Second-order bounds on the dipole moment μ_z of the cyano radical

The cyano radical, CN, has a bond of 1.16 Å, with z pointing from C to N. Ĥ is the Coulomb Hamiltonian of 9 electrons (4 more are frozen) in 8 orbitals: 3σ² 4σ² 1π⁴ 5σ¹ of Hartree–Fock (ROHF) in cc-pVTZ, and the 3 virtual combinations closest to the STO-3G space. Its rounded integrals define a finite-basis problem, not the continuum one. Energies are in Eh, with totals counted from E(ROHF) = −92.219 Eh. The spin-averaged Fock levels are 3σ −1.252 (58% on N), 4σ −0.625 (89% on N), 1π −0.515 (54% on N), 5σ −0.340 (93% on C), 2π 0.275 (54% on C) and 6σ 1.069 (54% on C). Percentages are uncertified weights of orbitals on atoms and, below, of vectors in excitations i → a of the ROHF determinant (only the largest are listed).

ψ is the lowest of 616 ²A₁ states (in C₂v), and A is the dipole moment μ_z, Σqz over all charges q, about the centre of nuclear charge (in D). Operators are projected on these states. Enclose ⟨A⟩ in ψ with a width quadratic in the error of the trial states φ: configuration interaction truncated by excitation rank. A sharp floor under the second level may be used. Bounds are rounded outwards. Widths are taken from the printed bounds; other table entries, intermediate steps and diagnostics use unrounded values.

As exceptions, shares of the width and ratios quoted in the text come from the printed numbers. The bound s on the sine of φ's angle to ψ is rounded up.

The one-electron matrix of A has the rounded eigenvalues −4.58, −2.53 (×2), −1.3, 1.77, 2.97 (×2), 5.42, and the frozen electrons add 0.86. Filling the unrounded ones from either end with 5 up spins and 4 down spins gives A₋ = −19.3 ≤ A ≤ A₊ = 25.9. The second ²A₁ level (77% 4σ → 5σ), rounded down, is β = −0.001. A verified Cholesky factorization of Ĥ − β plus a rank-one term proves that only ψ lies below it (this step needs the whole matrix, and is not timed below). Let E and a be the means in φ, r = (Ĥ − E)φ, σ = ‖r‖ and f = (A − a)φ. By Temple and Eckart, the sine of φ's angle to ψ is at most s = σ/√(σ² + (β − E)²).

For x ⊥ φ, subtracting [Ĥ, |x⟩⟨φ| − |φ⟩⟨x|] from A leaves ⟨A⟩ unchanged since ψ is an eigenstate (the hypervirial theorem). In φ, the mean becomes a′ = a − 2⟨r, x⟩ and the spread ρ = ‖f − Kx‖, where K is Ĥ − E projected off φ. Splitting ψ along and across φ then puts ⟨A⟩ between a′ ∓ 2sρ + s²(A∓ − a′ ∓ 2σ‖x‖), and solving Kx ≈ f removes the term linear in s.

CISDTQ56 has E = −0.1418 and σ = 0.003652, so s = 0.003652/√(0.003652² + 0.1408²) ≈ 0.0260. It has a = −1.6663, ‖f‖ = 4.768 and ⟨r, f⟩ = 4.59×10⁻⁵. On f, K has mean 0.87380 and root mean square 0.98187, so the best multiple is x = (0.87380/0.98187²) f = 0.906 f, with ρ = 4.768×√(1 − (0.87380/0.98187)²) ≈ 2.17. With x minimizing ρ among m vectors f, Kf, …:
m | ms | ρ | ‖x‖ | a′ | 2sρ | lower | upper
0 | – | 4.77 | 0 | −1.6663 | 0.247 | −1.93 | −1.40
1 | 1 | 2.17 | 4.32 | −1.6664 | 0.113 | −1.80 | −1.53
2 | 4 | 1.31 | 6.17 | −1.6662 | 0.0682 | −1.75 | −1.57
4 | 6 | 0.979 | 7.50 | −1.6664 | 0.0508 | −1.73 | −1.59
8 | 9 | 0.256 | 12.0 | −1.6663 | 0.0133 | −1.692 | −1.634
16 | 12 | 0.00620 | 12.5 | −1.6663 | 0.000321 | −1.679 | −1.647
32 | 18 | 2.96×10⁻⁷ | 12.5 | −1.6663 | 1.54×10⁻⁸ | −1.679 | −1.647

At m = 16 the bounds are −1.6663 − 0.000321 − 0.000672×(17.63 + 0.091) and −1.6663 + 0.000321 + 0.000672×(27.57 + 0.091). The two terms in ρ are then 2.0% of the width, against 93% at m = 0. The last x is 75% 4σ → 5σ, 8.4% 1π → 2π and 5.4% 4σ 1π → 5σ 2π, and its largest contributions to a′ − a are 1.3×10⁻⁵ (3σ 4σ² 1π⁴ → 5σ 2π⁴ 6σ²) and −4.0×10⁻⁶ (3σ² 4σ 1π⁴ → 5σ 2π⁴ 6σ²).

Diagonalization gives −1.666, from which these errors are counted. Trial states that give no bound, or are all but exact, are left out. Each row uses the first m within 15% of its best width, and the last column divides its width by 0.603, the distance from ROHF's −2.269 to the uncertified true −1.666 (A₋ or A₊ marks a bound no better than that):
φ | dimension | σ | s | error of a | of the last a′ | width at m = 0 | m used | lower | upper | relative width
CIS | 12 | 0.497 | 1.00 | −0.54 | 8.9 | 45 | 0 | A₋ | A₊ | 75
CISD | 79 | 0.185 | 0.822 | −0.073 | −0.0092 | 45 | 1 | A₋ | 23 | 70
CISDT | 258 | 0.163 | 0.779 | −0.13 | −0.00049 | 42 | 1 | −18 | 20 | 63
CISDTQ | 478 | 0.0405 | 0.278 | 0.0062 | −0.00099 | 8.9 | 8 | −3.4 | 0.8 | 7.0
CISDTQ5 | 588 | 0.0233 | 0.164 | −0.0037 | −9.3×10⁻⁵ | 4.5 | 16 | −2.2 | −0.9 | 2.2
CISDTQ56 | 614 | 0.00365 | 0.0260 | −1.3×10⁻⁵ | −4.1×10⁻⁶ | 0.53 | 16 | −1.679 | −1.647 | 0.053

For CIS the commutator gains less than 15%. From CISD to CISDTQ56, s falls 32-fold, the plain width 85-fold and the corrected one 1300-fold. The ROHF value, −2.2685, is first excluded by CISDTQ5, and CISDTQ56 proves that correlation in this space raises ⟨A⟩ by 0.589 to 0.622 D. ⟨A⟩ is negative, as CISDTQ5 is the first to prove, so that the N end is the negative one. Of the uncertified shift, 0.603, changes of occupation (chiefly 4σ −0.051, 1π −0.149, 5σ +0.033, 2π +0.160 and 6σ +0.018) supply 0.425. The other 0.178 is off-diagonal, A_pq times the density matrix, with its largest terms from 4σ–5σ (2×2.04×0.112 ≈ 0.46), 1π–2π (4×2.73×(−0.0132) ≈ −0.14) and 5σ–6σ (2×1.56×(−0.0247) ≈ −0.077).

Changing C–N from 1.16 Å, with new orbitals, CISDTQ56 gives:
C–N | ROHF | range | s | m | ρ | a′ | lower | upper
1.00 Å | −2.32 | [−17.3, 23.7] | 0.012 | 16 | 0.0034 | −1.9599 | −1.9620 | −1.9563
1.40 Å | −1.79 | [−22.2, 29.5] | 0.051 | 16 | 0.017 | −1.32 | −1.38 | −1.24
1.60 Å | −1.47 | [−24.8, 32.7] | 0.068 | 16 | 0.028 | −1.27 | −1.39 | −1.10
1.90 Å | −2.56 | [−28.7, 38.1] | 0.052 | 16 | 0.052 | −1.08 | −1.17 | −0.97

So ⟨A⟩ rises at each step up to 1.40 Å.